Is there a gap in a qubit chain with the move 001 ↔ 100?

Each site of an infinite chain has the states |0⟩, |1⟩, and H = Σhᵢ, where hᵢ acts on 3 consecutive sites as P₁ + (1/2)P₂, with orthogonal projectors on
P₁: |001⟩ − 2|100⟩
P₂: the span of |011⟩, |101⟩, |111⟩
Bound Δ, the infimum of the positive spectrum over all finite defects and domain walls between zero-energy states.

All bounds are rounded outwards (lower ones down, upper ones up). The percentage width comes from the printed bounds, as does the percentage after “at least”, which is rounded down.

The moves conserve the count N(1). Up to period 3, the repeating pattern on which no term acts is 0.

Upper bounds. H maps a finite defect in such patterns only to other shapes and positions of it, and any positive level among these is at least Δ (z is the Bloch phase per step, tried at ±1). A search of hundreds of defects for low levels gave this example:
- …000 1 000… only hops, in steps of 2. On it 5H = 5 − 2z − 2z⁻¹. At z = 1 this is 1/5.

On 4 sites, h₁+h₂ splits the strings on which it acts into connected classes:
0001 0100 (and 1 more with this spectrum): [[1,−2], [−2,4]]/5, eigenvalues 0, 1
0011 1001 1100: [[7,−4,0], [−4,10,−4], [0,−4,8]]/10, characteristic polynomial 50x³ − 125x² + 87x − 16, eigenvalues 0.292, 0.752, 1.46
0101 (and 4 more with this spectrum): 1/2
0111 (and 2 more with this spectrum): 1

On 5 sites, h₁+h₂+h₃ has these classes:
00001 00100 10000: [[1,−2,0], [−2,5,−2], [0,−2,4]]/5, eigenvalues 0, 3/5, 7/5
00010 01000: [[1,−2], [−2,4]]/5, eigenvalues 0, 1
00011 01001 01100 (and 1 more with this spectrum): [[7,−4,0], [−4,10,−4], [0,−4,13]]/10, characteristic polynomial (x − 1)(100x² − 200x + 59), eigenvalues (10 − √41)/10, 1, (10 + √41)/10
00110 10010 11000: [[7,−4,0], [−4,10,−4], [0,−4,8]]/10, characteristic polynomial 50x³ − 125x² + 87x − 16, eigenvalues 0.292, 0.752, 1.46
00111 10011 11001 11100: [[12,−4,0,0], [−4,15,−4,0], [0,−4,10,−4], [0,0,−4,13]]/10, characteristic polynomial (x − 1)(2x − 3)(50x² − 125x + 54), eigenvalues (25 − √193)/20, 1, 3/2, (25 + √193)/20
01010 (and 1 more with this spectrum): 1/2
01011 (and 7 more with this spectrum): 1
01111 (and 2 more with this spectrum): 3/2

A short certificate, checked exactly, is M = 0.4{h₁,h₂} + 0.6{h₂,h₃} + {h₁,h₃} + ΣᵢΣ_P aᵢ(P) g(P) Pᵢ ≥ 0, where h = Σg(P) P:
projector | g | a₁, a₂, a₃ | g − Σa
P₁ | 1 | 0.4, 0.12, 0.41 | 0.07
P₂ | 1/2 | −0.1, 0.1, 0.43 | 0.07
The anticommutators have total weight 1 at each distance up to 2, as in H², and farther terms commute and have products ≥ 0. So the translates of M add up to at most H² − 0.07H, and Δ ≥ 0.07. On each class of connected states on which a term acts, M is
00001 00100 10000: [[41,−122,80], [−122,364,−240], [80,−240,160]]/500, characteristic polynomial x(12500x² − 14125x + 42), eigenvalues 0, 0.00298, 1.13
00010 01000: [[3,−6], [−6,12]]/125, eigenvalues 0, 3/25
00011 01001 01100: [[359,−216,96], [−216,370,−556], [96,−556,1078]]/1000, eigenvalues 0.00285, 0.387, 1.42
00101 10001 10100: [[495,−440,160], [−440,722,−684], [160,−684,1078]]/1000, eigenvalues 0.0246, 0.533, 1.74
00110 10010 11000: [[105,−136,32], [−136,236,−88], [32,−88,48]]/500, eigenvalues 0.00189, 0.0774, 0.699
00111 10011 11001 11100: [[925,−672,64,0], [−672,1607,−344,96], [64,−344,370,−556], [0,96,−556,1078]]/1000, eigenvalues 0.0179, 0.516, 1.32, 2.12
01010 (and 1 more with this spectrum): 1/20
01011 (and 1 more with this spectrum): 113/200
01101 (and 2 more with this spectrum): 133/200
01110 (and 2 more with this spectrum): 1/5
01111 (and 2 more with this spectrum): 243/200

Lower bounds. Let εₘ be the least nonzero level of m consecutive terms with open ends. Terms more than 2 apart commute, so their products are ≥ 0, and ‖h‖ ≤ 1. Squaring the block and adding its translates, as Knabe did, then gives Δ ≥ (mεₘ − 2²)/(m − 2), which no length below makes positive. More flexibly, a semidefinite program makes Σᵢⱼhᵢhⱼ/(m − |i − j|) − γΣhᵢ/m + Y⊗1 − 1⊗Y ≥ 0 on the block, where Y acts on the excited states of m − 1 terms, within each class of strings that they connect. Over all translates Y cancels and only distant products are missing, so H² ≥ γH and Δ ≥ γ.
m | largest matrix | εₘ ≥ | in the class of | unknowns in Y | γ | seconds
3 | 4 | 0.2923 | 00110 | 16 | 0.199999 | 0.06
4 | 6 | 0.2931 | 000011 | – | not run | 0.01
5 | 10 | 0.2931 | 0000110 | – | not run | 0.03
6 | 15 | 0.2700 | 00000011 | – | not run | 0.04
7 | 21 | 0.2700 | 000000110 | – | not run | 0.06
8 | 35 | 0.2530 | 0000000011 | – | not run | 0.1
9 | 56 | 0.2530 | 00000000110 | – | not run | 0.2

What mattered at m = 3. Each version of that inequality is limited by a worst block state (uncertified), whose products at distance 0, 1, … add up to about the best γ, in units of its energy. With Y = 0 it has 50, ≈0, 50% of its energy on successive terms, whereas Y forces equal shares.
version | % of its energy in the leading parts of h | products by distance | γ
Y = 0 | P₁: 100 | 1.000, ≈0, −1.200 | none
full | P₁: 100 | 1.000, ≈0, −0.800 | 0.199999

So 0.199999 ≤ Δ ≤ 1/5, a width of under 0.001% of the upper bound. The level ε₉ exceeds Δ by at least 26%.